A characteristic polynomial for the five-state quantum Potts model on an open chain of three sites

The bonds ⟨ij⟩ are 1–2, 2–3. Each site has one of five colours. A bond with equal colours has energy J, and each change of one site's colour has amplitude −h. Enclose the lowest eigenvalue E₀ for
  (a) J = 3; h = 1
  (b) J = −1; h = 1 on site 2 and 2 elsewhere
  (c) J = −4; h = 1
  (d) J = 6; h = 1

Bounds are rounded outwards (lower ones down, upper ones up). Percentages come from the rounded numbers as printed.

(a) No off-diagonal element is positive, so by Perron–Frobenius some ground state is nonnegative and has every symmetry. Up to the site permutation (1 3), and renaming the colours, the amplitudes (with their weights) are ψ₁ on AAA (5), ψ₂ on AAB (40), ψ₃ on ABA (20), ψ₄ on ABC (60). The weight w counts the configurations that share an amplitude. H is symmetric for the squared norm Σ wψ², and ⟨H⟩ = Σ wψ(Hψ)/Σ wψ². On the amplitudes, H acts as
  (Hψ)₁ = 6ψ₁ − 8ψ₂ − 4ψ₃
  (Hψ)₂ = −ψ₁ − ψ₂ − ψ₃ − 6ψ₄
  (Hψ)₃ = −ψ₁ − 2ψ₂ − 3ψ₃ − 6ψ₄
  (Hψ)₄ = −4ψ₂ − 2ψ₃ − 6ψ₄
The sums of the principal minors, size by size, are 6 − 1 − 3 − 6 = −4; −14 − 22 − 36 + 1 − 18 + 6 = −83; 18 − 60 + 60 + 30 = 48; 108. So q(x) = det(x − H) = x⁴ + 4x³ − 83x² − 48x + 108.

Expand about a whole number just below the spectrum: q(−12 + u) = u⁴ − 44u³ + 637u² − 3240u + 2556. The roots u are real because H is Hermitian, and positive because the signs alternate. With cₖ the coefficient of uᵏ, Σ 1/u = −c₁/c₀ and Σ 1/u² = (c₁² − 2c₀c₂)/c₀², and each sum exceeds the term of the lowest root. Σ 1/u = 90/71 gives E₀ ≥ −11.2112 (Newton's step), and Σ 1/u² = (3240² − 2·2556·637)/2556² gives E₀ ≥ −12 + 2556/√7241256 ≥ −11.0502. The quotient of the sums is a weighted mean of the roots, so E₀ ≤ −12 + 3240·2556/7241256 ≤ −10.8563. The trial state ψ = (2, 3, 4, 4) has Hψ = (−28, −33, −44, −44) and ⟨H⟩ = (−280 − 3960 − 3520 − 10560)/(20 + 360 + 320 + 960) = −916/83 ≤ −11.0361.

Hence −11.0502 ≤ E₀ ≤ −11.0361, a gap of 0.13% of the trial energy's depth below the best unsymmetrized configuration (at 0). Numerically (uncertified) E₀ ≈ −11.0425, so the lower bound has 55% of the slack.

(b) Now
  (Hψ)₁ = −2ψ₁ − 16ψ₂ − 4ψ₃
  (Hψ)₂ = −2ψ₁ − 8ψ₂ − 2ψ₃ − 9ψ₄
  (Hψ)₃ = −ψ₁ − 4ψ₂ − 3ψ₃ − 12ψ₄
  (Hψ)₄ = −6ψ₂ − 4ψ₃ − 10ψ₄
The minors add to −2 − 8 − 3 − 10 = −23; −16 + 2 + 20 + 16 + 26 − 18 = 30; 32 + 268 + 76 + 98 = 474; −236. So q(x) = x⁴ + 23x³ + 30x² − 474x − 236.

Now q(−21 + u) = u⁴ − 61u³ + 1227u² − 8349u + 4426. Σ 1/u = 8349/4426 gives E₀ ≥ −20.4699, and Σ 1/u² = (8349² − 2·4426·1227)/4426² gives E₀ ≥ −21 + 4426/√58844397 ≥ −20.4231. Their quotient gives E₀ ≤ −21 + 8349·4426/58844397 ≤ −20.3720. The trial state ψ = (8, 7, 7, 7) has Hψ = (−156, −149, −141, −140) and ⟨H⟩ = (−6240 − 41720 − 19740 − 58800)/(320 + 1960 + 980 + 2940) = −1265/62 ≤ −20.4032.

Hence −20.4231 ≤ E₀ ≤ −20.4032, a gap of 0.11% of the trial energy's depth below the best unsymmetrized configuration (at −2). Numerically E₀ ≈ −20.4222, so the upper bound has 95% of the slack.

(c) Now
  (Hψ)₁ = −8ψ₁ − 8ψ₂ − 4ψ₃
  (Hψ)₂ = −ψ₁ − 8ψ₂ − ψ₃ − 6ψ₄
  (Hψ)₃ = −ψ₁ − 2ψ₂ − 3ψ₃ − 6ψ₄
  (Hψ)₄ = −4ψ₂ − 2ψ₃ − 6ψ₄
The minors add to −8 − 8 − 3 − 6 = −25; 56 + 20 + 48 + 22 + 24 + 6 = 176; −136 − 144 − 24 − 12 = −316; −144. So q(x) = x⁴ + 25x³ + 176x² + 316x − 144.

Now q(−15 + u) = u⁴ − 35u³ + 401u² − 1589u + 966. Σ 1/u = 227/138 gives E₀ ≥ −14.3921, and Σ 1/u² = (1589² − 2·966·401)/966² gives E₀ ≥ −15 + 966/√1750189 ≥ −14.2699. Their quotient gives E₀ ≤ −15 + 1589·966/1750189 ≤ −14.1229. The trial state ψ = (5, 3, 2, 2) has Hψ = (−72, −43, −29, −28) and ⟨H⟩ = (−1800 − 5160 − 1160 − 3360)/(125 + 360 + 80 + 240) = −328/23 ≤ −14.2608.

Hence −14.2699 ≤ E₀ ≤ −14.2608, a gap of 0.15% of the trial energy's depth below the best unsymmetrized configuration (at −8). Numerically E₀ ≈ −14.26395, so the lower bound has 65% of the slack.

(d) Now
  (Hψ)₁ = 12ψ₁ − 8ψ₂ − 4ψ₃
  (Hψ)₂ = −ψ₁ + 2ψ₂ − ψ₃ − 6ψ₄
  (Hψ)₃ = −ψ₁ − 2ψ₂ − 3ψ₃ − 6ψ₄
  (Hψ)₄ = −4ψ₂ − 2ψ₃ − 6ψ₄
The minors add to 12 + 2 − 3 − 6 = 5; 16 − 40 − 72 − 8 − 36 + 6 = −134; −96 − 384 + 96 + 48 = −336; 576. So q(x) = x⁴ − 5x³ − 134x² + 336x + 576.

Now q(−11 + u) = u⁴ − 49u³ + 757u² − 3855u + 1962. Σ 1/u = 1285/654 gives E₀ ≥ −10.4911, and Σ 1/u² = (3855² − 2·1962·757)/1962² gives E₀ ≥ −11 + 1962/√11890557 ≥ −10.4311. Their quotient gives E₀ ≤ −11 + 3855·1962/11890557 ≤ −10.3639. The trial state ψ = (2, 3, 5, 5) has Hψ = (−20, −31, −53, −52) and ⟨H⟩ = (−200 − 3720 − 5300 − 15600)/(20 + 360 + 500 + 1500) = −73/7 ≤ −10.4285.

Hence −10.4311 ≤ E₀ ≤ −10.4285, a gap of 0.025% of the trial energy's depth below the best unsymmetrized configuration (at 0). Numerically E₀ ≈ −10.42946, so the lower bound has 63% of the slack.